Ground-state bootstrap of coupled anharmonic modes

On the whole of ℝ², with ħ = 1, H = ½(p_x² + p_y²) + V and
  V = 0.5x² + x⁴ − 0.5y² + 0.5y⁴ − 0.5x²y + 0.5xy².
Bound the ground energy E₀ on both sides.

Bounds, including derived ones, are rounded outwards (lower ones down, upper ones up). Widths, growth factors and percentages come from the printed numbers, and keep two significant digits.

The partial derivatives of V are
  V_x = 4x³ − xy + 0.5y² + x
  V_y = 2y³ − 0.5x² + xy − y
Stationarity, ⟨[H, O]⟩ = 0, gives
  O = xp_x: ⟨p_x²⟩ = 4⟨x⁴⟩ − ⟨x²y⟩ + 0.5⟨xy²⟩ + ⟨x²⟩
  O = yp_y: ⟨p_y²⟩ = 2⟨y⁴⟩ − 0.5⟨x²y⟩ + ⟨xy²⟩ − ⟨y²⟩
  O = p_x: 4⟨x³⟩ − ⟨xy⟩ + 0.5⟨y²⟩ + ⟨x⟩ = 0
  O = p_y: 2⟨y³⟩ − 0.5⟨x²⟩ + ⟨xy⟩ − ⟨y⟩ = 0
So E₀ = ⟨ε⟩, with ε = 3x⁴ + 1.5y⁴ − 1.25x²y + 1.25xy² + x² − y².

Every state has ⟨O†O⟩ ≥ 0, and the ground state also has ⟨O†[H, O]⟩ ≥ 0, as O cannot lower its energy. For O = ∂_x + W, with a polynomial W, these are ⟨P⟩ ≥ 0 and ⟨N⟩ ≥ 0, where
  P = xV_x + W² − W_x, N = ½V_xx − 2WV_x + 0.5|∇W|², and likewise in the other variables.

From below:
  O = ∂_x − 0.1 + 1.4x − 0.2x² + 0.3y²: P₁ = 4.04x⁴ − 0.12x²y² + 0.09y⁴ − 0.56x³ − x²y + 1.34xy² + 3x² − 0.06y² + 0.12x − 1.39
  O = ∂_y + 0.1 − 0.1x + 0.6y − 0.7x² + 0.1y²: P₂ = 0.49x⁴ − 0.14x²y² + 2.01y⁴ + 0.14x³ − 1.34x²y + 0.98xy² + 0.12y³ − 0.13x² − 0.12xy − 0.62y² − 0.02x − 0.08y − 0.59
  ε − 0.5P₁ − 0.5P₂ = 0.735x⁴ + 0.13x²y² + 0.45y⁴ + 0.21x³ − 0.08x²y + 0.09xy² − 0.06y³ − 0.435x² + 0.06xy − 0.66y² − 0.05x + 0.04y + 0.99
This equals 0.58 + vᵀGv, where the positive pivots of G's Gaussian elimination show that it is a sum of squares:
  v = (y², x², y, x, 1), G = [0.45, 0.065, −0.03, 0.045, −0.35; 0.065, 0.735, −0.04, 0.105, −0.28; −0.03, −0.04, 0.04, 0.03, 0.02; 0.045, 0.105, 0.03, 0.125, −0.025; −0.35, −0.28, 0.02, −0.025, 0.41], pivots ≈ 0.45, 0.73, 0.036, 0.068, 0.012
Hence E₀ ≥ 0.58.

From above:
  O = ∂_x + 2.7x: N₃ = −21.6x⁴ + 5.4x²y − 2.7xy² + 0.6x² − 0.5y + 4.145
  O = ∂_y + 2.4y: N₄ = −9.6y⁴ + 2.4x²y − 4.8xy² + 7.8y² + 0.5x + 2.38
  −ε − 0.19N₃ − 0.17N₄ = 1.104x⁴ + 0.132y⁴ − 0.184x²y + 0.079xy² − 1.114x² − 0.326y² − 0.085x + 0.095y − 1.19215
This equals −1.72 + vᵀGv:
  v = (y², x², y, x, 1), G = [0.132, 0, 0, 0.0395, −0.17; 0, 1.104, −0.092, 0, −0.57; 0, −0.092, 0.014, 0, 0.0475; 0.0395, 0, 0, 0.026, −0.0425; −0.17, −0.57, 0.0475, −0.0425, 0.52785], pivots ≈ 0.13, 1.1, 0.0063, 0.014, 0.0097
Hence E₀ ≤ 1.72.

Give weight 1 to x and y and weight 2 to each momentum. Both conditions, for all O up to a total weight, and stationarity, for products of two such O, form a semidefinite program in the moments. Its least and greatest ⟨H⟩ bound E₀, and its duals are checked exactly. The width between the bounds is relative to the zero-point energy, E₀ − min V ≈ 1.32.

constraints | free moments | lower | upper | width | seconds
⟨V⟩ with position moments only | 14 | −0.2087 | none | — | 0.02
weight 2, without ⟨O†[H, O]⟩ ≥ 0 | 11 | 0.70 | none | — | 0.03
weight 2 (8 operators) | 17 | 0.70 | 1.67 | 0.73 | 0.04
weight 3 (16 operators) | 35 | 1.1030 | 1.183 | 0.061 | 0.1
weight 4 (30 operators) | 52 | 1.110458 | 1.1127 | 0.0017 | 0.6
weight 5 (50 operators) | 85 | 1.11050933 | 1.1105160 | 5.1×10⁻⁶ | 3
weight 6 (80 operators) | 115 | 1.11050950 | 1.11050957 | 5.3×10⁻⁸ | 11

Trial states give E₀ ≤ 1.1185 (Hartree product) and E₀ ≤ 1.11050952 (44 oscillator states a variable). The bootstrap's upper bound passes the first at weight 4.

With constraints left out at weight 4, each bound's distance from the opposite end of the best interval, [1.11050950, 1.11050952], grows by the factor in brackets:

restriction | lower | upper
momenta appear in no product | 1.095 (×300) | 1.64 (×240)
no O above weight 2 mixes variables | 1.10981 (×14) | 1.126 (×7.1)
⟨O†[H, O]⟩ ≥ 0 only to weight 3, stationarity kept | 1.1038 (×130) | 1.182 (×33)
no O of weight 4 acts on x | 1.1090 (×29) | 1.130 (×8.9)
no O of weight 4 acts on y | 1.1052 (×100) | 1.164 (×24)

The same constraints bound other means. The further columns are uncertified.

mean of | certified at weight 4 | a loose optimum at weight 2, without ⟨O†[H, O]⟩ ≥ 0 | Hartree product state
x | [−0.06686, −0.06587] | −0.084 | −0.063
y | [0.1165, 0.1211] | 0.058 | 0.11
x² | [0.26619, 0.26683] | 0.34 | 0.26
y² | [0.4689, 0.4744] | 0.76 | 0.47
xy | [−0.02157, −0.02084] | −0.037 | −0.0070
x⁴ | [0.19513, 0.19554] | 0.12 | 0.19
p_x² | [0.97708, 0.97793] | 0.76 | 0.98

The covariance of x and y is in [−0.0139, −0.0127], so they are anticorrelated. A Gaussian with variances 0.25 and 0.41, centred at (−0.05, 0.09), gives E₀ ≤ 1.1537, above the best upper bound by 3.3% of the zero-point energy. The harmonic approximation min V + ½Σω, with min V ≈ −0.209 and ω ≈ 1.20, 2.04, gives 1.411, which is provably too high.